Extinction rate of a population with threshold infection and death by isolation

Each site of an infinite chain is empty (0) or holds a particle (1). Strings of adjacent sites change as follows:
1 → 0 at rate 1
100 → 110, 001 → 011 and 101 → 111 at rate 0.5 each
010 → 000 at rate 0.75
Bound the gap α above the empty state: the supremum of the rates at which the mean particle number decays exponentially from every finite start.

Bounds are rounded outwards (lower ones down, upper ones up). Percentages come from the printed bounds.

Let [w] count the occurrences of a pattern w, with * for any site, and let a prime denote the expected rate of change. Empty sites can be eliminated, as in [10] = [1] − [11]. Then
[1]′ = −0.75[1] + 0.5[11] − 0.5[1*1] − 0.25[111]
[11]′ = [1] − 3[11]
[1*1]′ = [11] − 3.5[1*1] + 0.5[111] + [1**1] − 0.25[1*11] − 0.25[11*1] − 0.5[1111]
[111]′ = [11] + 0.5[1*1] − 4.5[111]

Lower bounds. These equations need not close. It is enough to find a combination F, at least a multiple of the particle number, with F′ ≤ −γF in every finite configuration; then α ≥ γ.
- F = [1] has F′ = −0.75[1] + 0.5[11] − 0.5[1*1] − 0.25[111]. On the configurations 1, 11, 101, 111, 1001, 1011, 1101, 1111, −F′/F is 0.75, 0.50, 1.00, 0.67, 0.75, 0.75, 0.75, 0.75. In general −F′ − 0.5F = 0.25[010] + 0.5[101] + 0.5[111] ≥ 0, so α ≥ 0.5.
- F = 5[1] + [11] has F′ = −2.75[1] − 0.5[11] − 2.5[1*1] − 1.25[111]. On the configurations 1, 11, 101, 111, 1001, 1011, 1101, 1111, −F′/F is 0.55, 0.55, 0.80, 0.76, 0.55, 0.70, 0.70, 0.87. In general −F′ − 0.54F = 0.03[1] + 0.02[010] + 2.5[101] + 3.73[111] ≥ 0, so α ≥ 0.54.
- F = 12[1] + [11] − 2[1*1] − [111] = 10[1] + 2[001] + 3[011] has F′ = −8[1] + 0.5[1*1] + 0.5[111] − 2[1**1] + 0.5[1*11] + 0.5[11*1] + [1111]. On the configurations 1, 11, 101, 111, 1001, 1011, 1101, 1111, −F′/F is 0.67, 0.64, 0.70, 0.66, 0.75, 0.71, 0.71, 0.67. In general −F′ − 0.64F = 1.1[101] + 0.6[111] + 0.32[0010] + 2[1001] + 1.18[1011] + 1.5[1101] ≥ 0, so α ≥ 0.64.

Upper bounds. Ending the process once its particles span more than 3 sites only speeds the decay. The shapes 1, 11, 101, 111 then have the generator G = [[−2.75,1,0,0], [2,−3,0,1], [3.5,0,−5,0.5], [0,2,1,−4]]. The vector f = (8, 14, 8, 12) has −Gf = (8, 14, 6, 12) ≤ 1.00f, so α ≤ 1.00. Widths 2, 4, 6, 9, 12 with f optimized give 1.46, 0.812, 0.697, 0.6682, 0.66502 (the last in 4 s).

An F with F′ ≥ −γF likewise gives α ≤ γ. Linear programs over the patterns up to each length, verified in integers, give:
length | α ≥ | α ≤ | seconds
1 | 0.500 | 1.25 | 0.2
2 | 0.546 | 1.12 | 0.2
3 | 0.6568 | 0.796 | 0.2
4 | 0.6629 | 0.723 | 0.2
5 | 0.66432 | 0.691 | 0.3
6 | 0.66458 | 0.677 | 0.6
8 | 0.66464 | 0.6672 | 10

So 0.66464 ≤ α ≤ 0.66502, a width of 0.057% of the upper bound. Counts of single sites reach 75% of the upper bound.